Critical couplings of the well 1/(1 + r)⁷, from Birman–Schwinger traces

In the continuum in three dimensions, H = −∇² − g v(r) (ħ = 1, mass ½), with v(r) = 1/(1 + r)⁷. Bound states with ℓ = 0 appear at couplings g₁ < g₂ < …. Bound the first two from the sums Tₙ = Σⱼ gⱼ⁻ⁿ, then repeat for v multiplied by 1/(1 + r)² and for v multiplied by r/(1 + r).

Bounds are rounded outwards (lower ones down, upper ones up). Percentages come from the printed numbers.

At zero energy the reduced radial function obeys f″ = −g v f. Starting from f(∞) = 1, it is regular when the Jost function D(g), its value at r = 0, vanishes. With y = 1 + r and f = Σ(−g)ⁿfₙ, f₀ = 1, the step from v fₙ to fₙ₊₁ turns y^(−p) into y^(2−p)/((p − 1)(p − 2)). With D = Σ(−g)ⁿdₙ:

v f₀ = 1/y⁷
f₁ = 1/(30y⁵)
d₁ = 1/30 ≈ 0.03333333
v f₁ = 1/(30y¹²)
f₂ = 1/(3300y¹⁰)
d₂ = 1/3300 ≈ 0.0003030303
v f₂ = 1/(3300y¹⁷)
f₃ = 1/(792000y¹⁵)
d₃ = 1/792000 ≈ 1.262626×10⁻⁶
d₄ = 1/332640000, d₅ = 1/216216000000, d₆ = 1/201080880000000

Decimals are shown rounded, and later steps use unrounded values. D is the determinant Π(1 − g/gⱼ) of a positive kernel, so T₁ = d₁, T₂ = d₁T₁ − 2d₂, and so on by Newton's identities:

T₂ = 1/900 − 1/1650 = 1/1980 ≈ 0.0005050505
T₃ = 1/59400 − 1/99000 + 1/264000 = 1/95040 ≈ 0.00001052189
T₄ = 1/2851200 − 1/6534000 + 1/23760000 − 1/83160000 = 1/4390848 ≈ 2.277464×10⁻⁷
T₅ ≈ 4.963704×10⁻⁹, T₆ ≈ 1.083340×10⁻¹⁰

Positivity means Tₙ^(−1/n) < g₁ < Tₙ₋₁/Tₙ. By Bonferroni's inequalities, the first zero of D cut off at order n is a lower bound for odd n and an upper one for even n. A validated node count gives 45.801518 < g₁ < 45.801519, and brackets give each printed bound's relative error, from the middle of that interval.

n | Tₙ^(−1/n) | Tₙ₋₁/Tₙ | zero at order n
1 | 30.0 (34%) | none | 30.0 (34%)
2 | 44.4 (3.1%) | 66.0 (44%) | none
3 | 45.63 (0.37%) | 48.0 (4.8%) | 44.89 (2.0%)
4 | 45.775 (0.058%) | 46.20 (0.87%) | 45.874 (0.16%)
5 | 45.7971 (0.0096%) | 45.883 (0.18%) | 45.7979 (0.0079%)
6 | 45.80074 (0.0017%) | 45.819 (0.038%) | 45.80165 (0.00029%)

Four traces also define a 2×2 Ritz problem, (T₁ − gT₂)(T₃ − gT₄) = (T₂ − gT₃)², or g² − 528g + 22176 = 0. Its roots G₁ ≈ 46.009 and G₂ ≈ 481.99 give g₁ ≤ 46.01, 1.9 times closer than T₃/T₄, and g₂ ≤ 482. Taking G₂⁻⁴ ≈ 1.85×10⁻¹¹ out of T₄ raises that trace's bound from 45.77592 to g₁ ≥ 45.77685, which removes 3.6% of its error. Taking G₁⁻² ≈ 0.00047240 out of T₂ gives g₂ ≥ 175, which is 18% below the node count's g₂ ≈ 212.41.

For v multiplied by 1/(1 + r)²:
v f₀ = 1/y⁹
f₁ = 1/(56y⁷)
d₁ = 1/56 ≈ 0.01785714
v f₁ = 1/(56y¹⁶)
f₂ = 1/(11760y¹⁴)
d₂ = 1/11760 ≈ 0.00008503401
v f₂ = 1/(11760y²³)
f₃ = 1/(5433120y²¹)
d₃ = 1/5433120 ≈ 1.840563×10⁻⁷
d₄ = 1/4411693440
T₂ = 1/3136 − 1/5880 = 1/6720 ≈ 0.0001488095
T₃ = 1/376320 − 1/658560 + 1/1811040 = 1/591360 ≈ 1.691017×10⁻⁶
T₄ = 1/33116160 − 1/79027200 + 1/304254720 − 1/1102923360 = 41/2057932800 ≈ 1.992291×10⁻⁸
Then g² − 990g + 76560 = 0, so 84.172 ≤ g₁ ≤ 84.56 and, from T₂, 334 ≤ g₂ ≤ 906.

For v multiplied by r/(1 + r):
v f₀ = 1/y⁷ − 1/y⁸
f₁ = 1/(30y⁵) − 1/(42y⁶)
d₁ = 1/30 − 1/42 = 1/105 ≈ 0.009523810
v f₁ = 1/(30y¹²) − 2/(35y¹³) + 1/(42y¹⁴)
f₂ = 1/(3300y¹⁰) − 1/(2310y¹¹) + 1/(6552y¹²)
d₂ = 1/3300 − 1/2310 + 1/6552 = 41/1801800 ≈ 0.00002275502
d₃ = 317/13094581500, d₄ ≈ 1.450401×10⁻¹¹
T₂ = 1/11025 − 41/900900 = 19/420420 ≈ 0.00004519290
T₃ = 19/44144100 − 41/189189000 + 317/4364860500 = 1633/5703417720 ≈ 2.863196×10⁻⁷
T₄ ≈ 2.726853×10⁻⁹ − 1.028366×10⁻⁹ + 2.305570×10⁻¹⁰ − 5.801602×10⁻¹¹ ≈ 1.871028×10⁻⁹
Then g² − 1892.595g + 265465.7 = 0, so 152.049 ≤ g₁ ≤ 152.57 and, from T₂, 669 ≤ g₂ ≤ 1741.

In these two cases node counts give g₁ ≈ 84.212 and 152.099, and g₂ ≈ 403.87 and 799.00, so g₂/g₁ goes from 4.64 to 4.80 and 5.25. Bargmann's 1/T₁ now falls short of g₁ by 34% and 31%, and T₂^(−1/2) by 2.7% and 2.2%.